Saturation field of competing exchange on a modulated ruby lattice, J = (0.8, 1, −1)

Spins 1/2 sit on an infinite ruby lattice with a periodic pattern of couplings. Its 2D cell has six sites (A1 to A6), and A5(0,1) is A5 shifted by (0,1) cells. Each cell's twelve bonds form three symmetry classes:
class 1, J₁ = 0.8: A1–A5(0,1), A2–A3(−1,0), A4–A6 (making dimers)
class 2, J₂ = 1: A1–A3, A1–A6, A2–A4, A2–A5, A3–A6, A4–A5 (making triangles)
class 3, J₃ = −1: A1–A2, A3–A4(0,1), A5–A6(−1,0) (making dimers)
H = Σ J Sᵢ·Sⱼ − h Σ Sᶻᵢ counts each bond once, with ħ = 1. Bound h*, the least h at which the fully polarized state is a ground state.

Bounds are rounded outwards (lower ones down, upper ones up). Gaps come from the printed bounds.

Let p₁, p₂, p₃ average the singlet projector Π = 1/4 − S·S by class, and n average ν = 1/2 − Sᶻ. A cell's energy exceeds the polarized state's by −2.4 p₁ − 6p₂ + 3p₃ + 6hn. Since 0 ≤ Πᵢⱼ ≤ νᵢ + νⱼ, and the antiferromagnetic couplings sum to 2.8 at A1, h* ≤ 2.8.

Give a magnon, or one flipped spin, the amplitudes u = 0, −3, 6, 7, −4, −6 on A1, A2, A3, A4, A5, A6 in every cell. A bond's Π is then (Δu)²/2, and by class Σ(Δu)² is 4² + 9² + 13² = 266, 1² + 2 × 6² + 10² + 11² + 12² = 438 and 1² + 2² + 3² = 14. So h* ≥ (0.8 × 266 + 438 − 14)/(2 × 146) = 796/365 > 2.180.

This optimized state lies below the polarized one for h under its entry, by interval arithmetic.
state | h* ≥
one magnon, with Bloch phases (0°, 0°) per cell | 2.181
A search for compact bound states of two, three or four magnons found none that beats one magnon.

Spread the coefficients of −2.4 p₁ − 6p₂ + 3p₃ + 6hn over a cluster to make an operator W, perhaps with added terms whose weights cancel over equivalent places. If W ≥ 0, then summing its symmetry copies shows that no state lies below the polarized one, so h* ≤ h. Here is one of 12 clusters tried with tuned weights, the best trade-off of bound and simplicity in its size range:
I, a square with two of its six neighbours: A1, A2, A4, A6, A3, A5
The table has the best h at which a search by Newton's method certified each, to 0.001, with the number of free weights in brackets.
cluster | sites | equal weights | tuned weights | added pair terms | added three-site terms | gap relative to 2.181 | seconds
I | 6 | 3.529 | 2.182 (4) | 2.182 (8) | 2.182 (10) | 0.046% | 0.6

At h = 2.19, number the sites of I from 1 to 6 and share out these weights evenly:
Π, class 1, total −2.4: −2.4 over 3–4
Π, class 2, total −6: −4 over 1–4, 2–3; −1 over 1–5, 2–6; −1 over 3–6, 4–5
Π, class 3, total 3: 3 over 1–2
ν, total 13.14: 3.44 over 1, 2; 8.2 over 3, 4; 1.5 over 5, 6
With 1 to 6 flipped spins, W's lowest levels are 0.0023, 0.15, 0.88, 1.8, 5.3, 13. Interval Cholesky factorization proves W ≥ 0.0022 outside the polarized state, where it vanishes, so h* ≤ 2.19. The table's 2.182 comes from a separate certificate at that h, with the weights tuned to seven decimals.

The best upper bound is the table's entry for I with tuned weights, whose certificate isn't printed. So 2.181 ≤ h* ≤ 2.182. The two sides are only 0.001 apart.